Stacking of close-packed layers, with J₁, J₂, J₃, J₅ and K

An infinite stack of close-packed layers has each layer in position A, B or C, unlike the one below. Let σᵢ = +1 if the step to layer i is A→B, B→C or C→A, and −1 otherwise. The energy is the sum over i of w = −J₁σᵢ₋₁σᵢ − J₂σᵢ₋₂σᵢ − J₃σᵢ₋₃σᵢ − J₅σᵢ₋₅σᵢ − Kσᵢ₋₃σᵢ₋₂σᵢ₋₁σᵢ. Bound the least energy per layer, E₀, over all sequences, for (J₁, J₂, J₃, J₅, K) = (1, −2, −1, −2, −1) and (1, 1, 1, −1, −2).

Call a layer h if its two neighbours have the same position, and c otherwise. Then σ changes sign exactly at the h layers, so the letters fix every term. A sequence is a walk v → v′ on 16 states, the last four symbols, and w(x) is the cost of appending x. For any function u, u(v′) − u(v) telescopes, so E₀ ≥ min [w + u(v′) − u(v)] over all steps. Any cycle's mean cost is an upper bound, and the best u reaches the minimum mean cycle.

For (1, −2, −1, −2, −1), no step is cheaper than appending h to cccc, so E₀ ≥ 1 − 2 − 1 − 2 − 1 = −5. Let fₖ(v) = min [w + fₖ₋₁(v′)], with f₀ = 0, be the least cost of k steps from v.

v | w(c) | w(h) | f₁ | f₂ | f₃ | f₄
cccc | 5 | −5 | −5 | −10 | −13 | −14
ccch | −5 | 5 | −5 | −8 | −9 | −10
cchc | −3 | 3 | −3 | −4 | −5 | −8
cchh | −1 | 1 | −1 | −4 | −7 | −12
chcc | 1 | −1 | −1 | −2 | −5 | −8
chch | −1 | 1 | −1 | −4 | −5 | −10
chhc | 1 | −1 | −1 | −6 | −7 | −8
chhh | −5 | 5 | −5 | −8 | −13 | −14
hccc | 1 | −1 | −1 | −6 | −9 | −12
hcch | −1 | 1 | −1 | −4 | −5 | −6
hchc | 1 | −1 | −1 | −2 | −5 | −6
hchh | −5 | 5 | −5 | −6 | −11 | −12
hhcc | 5 | −5 | −5 | −6 | −9 | −10
hhch | −5 | 5 | −5 | −6 | −7 | −10
hhhc | −3 | 3 | −3 | −8 | −9 | −12
hhhh | −1 | 1 | −1 | −4 | −9 | −10

Cutting the walk into free pieces of k steps gives E₀ ≥ min fₖ/k = −5, −5, −13/3, −7/2. Karp's algorithm finds the cycle (cccch) = 10H, which gives E₀ ≤ −11/5, leaving gaps of 39%, 39%, 30%, 18%. Gaps are relative to the full range of the energy per layer, from the minimum to the maximum mean cycle, 36/5. Take u = min [fₖ + (11/5)k] over k = 0 to 4. Then no excess Δ = w + u(v′) − u(v) + 11/5 is negative:

v | u | Δ(c) | Δ(h)
cccc | −32/5 | 36/5 | 0
ccch | −18/5 | 0 | 38/5
cchc | −4/5 | 0 | 24/5
cchh | −16/5 | 14/5 | 0
chcc | 0 | 0 | 6/5
chch | −6/5 | 12/5 | 0
chhc | −8/5 | 2 | 0
chhh | −32/5 | 0 | 56/5
hccc | −16/5 | 0 | 4/5
hcch | 0 | 2/5 | 0
hchc | 0 | 16/5 | 0
hchh | −22/5 | 0 | 26/5
hhcc | −14/5 | 34/5 | 0
hhch | −14/5 | 0 | 28/5
hhhc | −18/5 | 0 | 6
hhhh | −12/5 | 0 | 16/5

Δ vanishes along ccch → cchc → chcc → hccc → cccc → ccch, which repeats (cccch), the polytype 10H with layers ABCABCBACB, so E₀ = (J₃ + 5J₅ − 3J₁ − J₂ − K)/5 = −11/5. The only other such cycles, (cchhh) = 10H and (chchh) = 10H, share no state with it or each other, so there is no residual entropy. Now vary K alone. As E₀ is concave, certificates at the crossings and limits (not shown) prove the whole table.

a ground state | E₀ | range
(cchh) = 12R | K | K ≤ −4
(cchhh) = 10H | (3K − 8)/5 | −4 ≤ K ≤ −1
(cccch) = 10H | (−12 − K)/5 | −1 ≤ K ≤ 1/2
(ch) = 4H | −2 − K | K ≥ 1/2

For (1, 1, 1, −1, −2), no step is cheaper than appending c to cchc, so E₀ ≥ −1 − 1 + 1 − 1 − 2 = −4.

v | w(c) | w(h) | f₁ | f₂ | f₃ | f₄
cccc | 0 | 0 | 0 | −2 | −4 | −6
ccch | 2 | −2 | −2 | −4 | −6 | −8
cchc | −4 | 4 | −4 | −6 | −8 | −8
cchh | −2 | 2 | −2 | −4 | −6 | −8
chcc | −2 | 2 | −2 | −4 | −4 | −6
chch | 4 | −4 | −4 | −8 | −10 | −10
chhc | −2 | 2 | −2 | −2 | −6 | −8
chhh | −4 | 4 | −4 | −8 | −8 | −12
hccc | −2 | 2 | −2 | −2 | −4 | −6
hcch | 4 | −4 | −4 | −6 | −8 | −10
hchc | −2 | 2 | −2 | −4 | −6 | −8
hchh | −4 | 4 | −4 | −6 | −6 | −10
hhcc | 0 | 0 | 0 | −4 | −6 | −8
hhch | 2 | −2 | −2 | −6 | −8 | −8
hhhc | −4 | 4 | −4 | −4 | −8 | −10
hhhh | −2 | 2 | −2 | −6 | −6 | −10

So E₀ ≥ min fₖ/k = −4, −4, −10/3, −3. Karp's algorithm finds the cycle (cchh) = 12R, which gives E₀ ≤ −2, leaving gaps of 40%, 40%, 27%, 20%. Gaps are relative to the full range, 5. Take u = min [fₖ + 2k] over k = 0 to 4. Then no excess Δ = w + u(v′) − u(v) + 2 is negative:

v | u | Δ(c) | Δ(h)
cccc | 0 | 2 | 2
ccch | 0 | 2 | 0
cchc | −2 | 0 | 4
cchh | 0 | 0 | 0
chcc | 0 | 0 | 2
chch | −4 | 10 | 0
chhc | 0 | 0 | 2
chhh | −4 | 0 | 8
hccc | 0 | 0 | 4
hcch | −2 | 6 | 0
hchc | 0 | 0 | 0
hchh | −2 | 0 | 4
hhcc | 0 | 2 | 0
hhch | −2 | 6 | 0
hhhc | −2 | 0 | 6
hhhh | −2 | 0 | 4

Δ vanishes along cchh → chhc → hhcc → hcch → cchh, which repeats (cchh), the polytype 12R with layers ABCACABCBCAB, so E₀ = K = −2. Other cycles, such as (cchhh) = 10H, have no excess either. In all, 7 steps on 6 states lie on such cycles. The largest eigenvalue of their adjacency matrix is the root 1.1673 of x⁵ − x − 1, whose logarithm, 0.155, is the residual entropy per layer. Now vary J₂ alone.

a ground state | E₀ | range
(ch) = 4H | 2 + J₂ | J₂ ≤ −15/2
(chchh) = 10H | (3J₂ − 5)/5 | −15/2 ≤ J₂ ≤ −5/2
(chh) = 9R | (J₂ − 5)/3 | −5/2 ≤ J₂ ≤ −1
(cchh) = 12R | −2 | −1 ≤ J₂ ≤ 1
(cchhh) = 10H | (−9 − J₂)/5 | 1 ≤ J₂ ≤ 7/2
(c) = 3C | 1 − J₂ | J₂ ≥ 7/2